A strict-correlation bound on the ground state of four electrons hopping on 5 sites of a simple cubic lattice

A finite lattice model has four spin-½ electrons, at most two per site. The sites are A (0,0,0), B (1,0,0), C (2,0,0), D (2,1,0), E (2,2,0). The softened Coulomb pair energy 500/√(r² + 9) is rounded to w = 158, 151, 139, 134, 121 at squared distances r² = 1, 2, 4, 5, 8. A pair on one site has w = 167. An attraction −w to each of B, C and E (−167 on the site itself) gives the rounded site energies v = A −418, B −459, C −464, D −467, E −440. With n_i counting the particles on site i, the Hamiltonian is Ĥ = T + Σ v_i n_i + W, where W is the total repulsion and T hops with amplitude −t = −20 along the bonds AB, BC, CD, DE. E₀ is its lowest eigenvalue.

Bounds are rounded outwards (lower ones down, upper ones up). Gaps come from the printed numbers.

The pair energies are
    A   B   C   D   E
A 167 158 139 134 121
B     167 158 151 134
C         167 158 139
D             167 158
E                 167

Upper bounds. Without hopping, the best configuration (list of occupied sites) is ACCE, with repulsion 139 + 139 + 121 + 167 + 139 + 139 = 844 and site energy −1786, so E₀ ≤ −942. A trial vector from diagonalizing 100 states of least |S_z| gives E₀ ≤ −1032.50, with ⟨n⟩ = A 0.53, B 0.97, C 0.69, D 0.87, E 0.94. Gaps are relative to the 90.50 that hopping gains.

Lower bounds. For any potential u, Ĥ = (T + Σ (v_i + u_i) n_i) + (W − Σ u_i n_i). The first part describes free fermions, and is at least the sum of its lowest filled levels, which are rounded down here. The second is classical, and is at least its minimum over the 45 configurations.
1. Take u = 0. The filled levels sum to −2·495.53 − 2·472.41 = −1935.88. The classical minimum is 818, at AAEE. So E₀ ≥ −1117.88 (gap 94%).
2. Take u = −v, which leaves bare hopping. The filled levels sum to −2·34.65 − 2·20.00 = −109.30. The classical minimum is 844 − 1786 = −942, at ACCE. So E₀ ≥ −1051.30 (gap 21%).
3. Take the mean field of the trial occupations, Σ_{j≠i} w_ij ⟨n_j⟩ + 83.5⟨n_i⟩, rounded and shifted: u = (18, 25, 47, 42, 0). The filled levels sum to −2·460.83 − 2·449.43 = −1820.52. The classical minimum is 844 − 112 = 732, at ACCE. So E₀ ≥ −1088.52 (gap 62%).
4. Maximize over u, which is Kohn–Sham theory with the strictly correlated functional, and round: u = (0, 44.5, 43, 48, 12). The filled levels sum to −2·454.47 − 2·440.14 = −1789.22. The classical minimum is 844 − 98 = 746, at ACCE (tied with ACDE, BBCE and BBDE). So E₀ ≥ −1043.22 (gap 12%).

Before u is rounded, mixtures of the free ground states and of the classical minima share one density, A 0.56, B 0.88, C 0.72, D 0.84, E 1.00 (uncertified). The determinant of the filled levels is itself a trial state, with energy at most −1029.8. The gap of 10.72 has two sources: the trial vector lies 1.91 above step 4's sum of levels and 8.81 above its classical minimum. Eight of the vector's likeliest configurations are
configuration | repulsion W | Σu | W − Σu above its minimum | probability
BCDE | 158 + 151 + 134 + 158 + 139 + 158 = 898 | 147.5 | 4.5 | 0.117
BBDE | 167 + 151 + 134 + 151 + 134 + 158 = 895 | 149 | 0 | 0.106
ABDE | 158 + 134 + 121 + 151 + 134 + 158 = 856 | 104.5 | 5.5 | 0.103
ACDE | 139 + 134 + 121 + 158 + 139 + 158 = 849 | 103 | 0 | 0.090
BCEE | 158 + 134 + 134 + 139 + 139 + 167 = 871 | 111.5 | 13.5 | 0.050
ABDD | 158 + 134 + 134 + 151 + 151 + 167 = 895 | 140.5 | 8.5 | 0.046
ABCE | 158 + 139 + 121 + 158 + 134 + 139 = 849 | 99.5 | 3.5 | 0.043
BBDD | 167 + 151 + 151 + 151 + 151 + 167 = 938 | 185 | 7 | 0.042

Changing the hopping, with u optimized anew and each gap relative to that hopping's gain:
t | E₀ ≥, with u = 0 | E₀ ≥, best u | E₀ ≤ | gap
3 | −1048.0 | −953.03 | −948.40 | 72%
10 | −1072.5 | −989.67 | −980.25 | 25%
20 | −1117.9 | −1043.22 | −1032.50 | 12%
30 | −1167.7 | −1096.86 | −1086.06 | 7.5%
100 | −1540.9 | −1476.81 | −1466.53 | 2.0%
300 | −2630.4 | −2568.91 | −2558.59 | 0.64%